Ground-state bootstrap of an anharmonic well in a magnetic field

A spinless particle of unit mass and charge moves in ℝ², with ħ = 1, in a uniform field B = 1 across the plane. H = ½(p − A)² + V, with A = ½B(−y, x) and
  V = 0.25(x² + y²) − (x² + y²)² − 0.25x²y² + 0.5(x² + y²)³ + 0.5(x³ − 3xy²) − 3x.
Bound the ground energy E₀ on both sides.

Bounds, including those on V and trial energies, are rounded outwards (lower ones down, upper ones up). Widths, growth factors and percentages come from the printed numbers, and keep two significant digits.

Expanded,
  H = 0.5p_x² + 0.5p_y² − 0.5xp_y + 0.5yp_x + 0.5x⁶ + 1.5x⁴y² + 1.5x²y⁴ + 0.5y⁶ − x⁴ − 2.25x²y² − y⁴ + 0.5x³ − 1.5xy² + 0.375x² + 0.375y² − 3x.
Means are averaged over the symmetry y → −y with complex conjugation. The equations of motion are
  i[H, x] = p_x + 0.5y
  i[H, y] = p_y − 0.5x
  i[H, p_x] = 0.5p_y − 3x⁵ − 6x³y² − 3xy⁴ + 4x³ + 4.5xy² − 1.5x² + 1.5y² − 0.75x + 3
  i[H, p_y] = −0.5p_x − 3x⁴y − 6x²y³ − 3y⁵ + 4.5x²y + 4y³ + 3xy − 0.75y
and stationarity gives
  O = y: ⟨p_y⟩ − 0.5⟨x⟩ = 0
  O = p_x: 0.5⟨p_y⟩ − 3⟨x⁵⟩ − 6⟨x³y²⟩ − 3⟨xy⁴⟩ + 4⟨x³⟩ + 4.5⟨xy²⟩ − 1.5⟨x²⟩ + 1.5⟨y²⟩ − 0.75⟨x⟩ + 3 = 0
  O = xy: ⟨xp_y⟩ + ⟨yp_x⟩ − 0.5⟨x²⟩ + 0.5⟨y²⟩ = 0
  O = xp_x: ⟨p_x²⟩ + 0.5⟨xp_y⟩ + 0.5⟨yp_x⟩ − 3⟨x⁶⟩ − 6⟨x⁴y²⟩ − 3⟨x²y⁴⟩ + 4⟨x⁴⟩ + 4.5⟨x²y²⟩ − 1.5⟨x³⟩ + 1.5⟨xy²⟩ − 0.75⟨x²⟩ + 3⟨x⟩ = 0
  O = yp_y: ⟨p_y²⟩ − 0.5⟨xp_y⟩ − 0.5⟨yp_x⟩ − 3⟨x⁴y²⟩ − 6⟨x²y⁴⟩ − 3⟨y⁶⟩ + 4.5⟨x²y²⟩ + 4⟨y⁴⟩ + 3⟨xy²⟩ − 0.75⟨y²⟩ = 0
No operator lowers the ground energy, so ⟨O†[H, O]⟩ ≥ 0:
  O = x − iy: −⟨xp_y⟩ + ⟨yp_x⟩ + 0.5⟨x²⟩ + 0.5⟨y²⟩ + 1 ≥ 0
  O = p_x + ip_y: −0.5⟨p_x²⟩ − 0.5⟨p_y²⟩ + 3⟨x⁵p_y⟩ − 3⟨x⁴yp_x⟩ + 6⟨x³y²p_y⟩ − 6⟨x²y³p_x⟩ + 3⟨xy⁴p_y⟩ − 3⟨y⁵p_x⟩ − 4⟨x³p_y⟩ + 4.5⟨x²yp_x⟩ − 4.5⟨xy²p_y⟩ + 4⟨y³p_x⟩ + 1.5⟨x²p_y⟩ + 3⟨xyp_x⟩ − 1.5⟨y²p_y⟩ + 0.75⟨xp_y⟩ − 0.75⟨yp_x⟩ − 3⟨p_y⟩ + 9⟨x⁴⟩ + 18⟨x²y²⟩ + 9⟨y⁴⟩ − 8.25⟨x²⟩ − 8.25⟨y²⟩ + 0.75 ≥ 0
  O = p_x − ip_y: 0.5⟨p_x²⟩ + 0.5⟨p_y²⟩ − 3⟨x⁵p_y⟩ + 3⟨x⁴yp_x⟩ − 6⟨x³y²p_y⟩ + 6⟨x²y³p_x⟩ − 3⟨xy⁴p_y⟩ + 3⟨y⁵p_x⟩ + 4⟨x³p_y⟩ − 4.5⟨x²yp_x⟩ + 4.5⟨xy²p_y⟩ − 4⟨y³p_x⟩ − 1.5⟨x²p_y⟩ − 3⟨xyp_x⟩ + 1.5⟨y²p_y⟩ − 0.75⟨xp_y⟩ + 0.75⟨yp_x⟩ + 3⟨p_y⟩ + 9⟨x⁴⟩ + 18⟨x²y²⟩ + 9⟨y⁴⟩ − 8.25⟨x²⟩ − 8.25⟨y²⟩ + 0.75 ≥ 0
  O = p_x − ix: −⟨p_x²⟩ + 0.5⟨xp_y⟩ − 0.5⟨yp_x⟩ − 3⟨x⁶⟩ − 6⟨x⁴y²⟩ − 3⟨x²y⁴⟩ + 11.5⟨x⁴⟩ + 13.5⟨x²y²⟩ + 1.5⟨y⁴⟩ − 1.5⟨x³⟩ + 1.5⟨xy²⟩ − 6.75⟨x²⟩ − 2.25⟨y²⟩ + 4.5⟨x⟩ + 0.875 ≥ 0
  O = p_y − iy: −⟨p_y²⟩ + 0.5⟨xp_y⟩ − 0.5⟨yp_x⟩ − 3⟨x⁴y²⟩ − 6⟨x²y⁴⟩ − 3⟨y⁶⟩ + 1.5⟨x⁴⟩ + 13.5⟨x²y²⟩ + 11.5⟨y⁴⟩ + 3⟨xy²⟩ − 2.25⟨x²⟩ − 6.75⟨y²⟩ − 1.5⟨x⟩ + 0.875 ≥ 0
Products of x and p are Weyl-ordered.

The lowest Landau level and V ≥ −3.785, which a sum of squares proves, give E₀ ≥ −3.285.

By themselves, squares O†O with O above weight 3 add nothing, since their leading terms can't cancel. They count in the rows that impose both ⟨O†O⟩ ≥ 0 and ⟨O†[H, O]⟩ ≥ 0. The weights are 1 for x and y and 3 for each momentum. The table has the least and greatest ⟨H⟩ that the constraints allow, for all O up to a weight, from exactly checked semidefinite duals. The width between them is relative to E₀ − min V ≈ 2.88.

constraints | free moments | lower | upper | width | seconds
squares only | 27 | −1.12 | none | — | 0.02
both, weight 3 | 27 | −1.12 | 0.61 | 0.60 | 0.05
both, weight 4 | 48 | −0.918 | −0.812 | 0.037 | 0.2
both, weight 5 | 76 | −0.90821 | −0.894 | 0.0049 | 0.7
both, weight 6 | 106 | −0.907601 | −0.90745 | 5.2×10⁻⁵ | 3
both, weight 7 | 148 | −0.90758075 | −0.90758033 | 1.5×10⁻⁷ | 10

A trial state with 46 oscillator states a mode gives E₀ ≤ −0.90758068. With constraints left out at weight 5, each bound's distance from the opposite end of the best interval, [−0.90758075, −0.90758068], grows by the factor in brackets:

restriction | lower | upper
momenta appear in no product | −0.928 (×32) | 0.07 (×72)
no O above weight 3 mixes variables | −0.946 (×61) | −0.51 (×29)
⟨O†[H, O]⟩ ≥ 0 only to weight 4, stationarity kept | −0.9103 (×4.3) | −0.881 (×2.0)
⟨O†O⟩ only to weight 4 | −0.9108 (×5.1) | −0.854 (×3.9)

With ⟨H⟩ at most the trial state's energy, the constraints bound other means, beside uncertified values.

mean of | certified at weight 5 | an optimum with squares only
L = xp_y − yp_x | [0.4114, 0.4147] | 0.38
x² + y² | [1.2648, 1.2703] | 1.21
x | [0.8326, 0.8337] | 0.80
x² − y² | [0.4261, 0.4326] | 0.39
(x² + y²)² | [2.164, 2.176] | 2.28

The trial states (x + iy)ᵐ exp(−(x² + y²)/4v) have energies
  m = 0: 0.25/v + 0.75v − 8.25v² + 24v³ ≤ 0.962 at v = 0.31
  m = 1: 0.5/v − 0.5 + 1.5v − 24.75v² + 96v³ ≤ 1.828 at v = 0.26
At B = 0, weight 5 and a trial state put the ground energy in [−0.96442, −0.96362], so the diamagnetic shift is in [0.056039, 0.056840]. Keeping the zero-field state adds B²⟨x² + y²⟩/8 ≈ 0.158, which is 180% above the shift's upper bound. In other fields, at weight 5:

B | E₀ | ⟨xp_y − yp_x⟩
0.5 | [−0.951, −0.935] | [0.2019, 0.2072]
1.5 | [−0.841, −0.827] | [0.6300, 0.6393]
2 | [−0.749, −0.738] | [0.863, 0.875]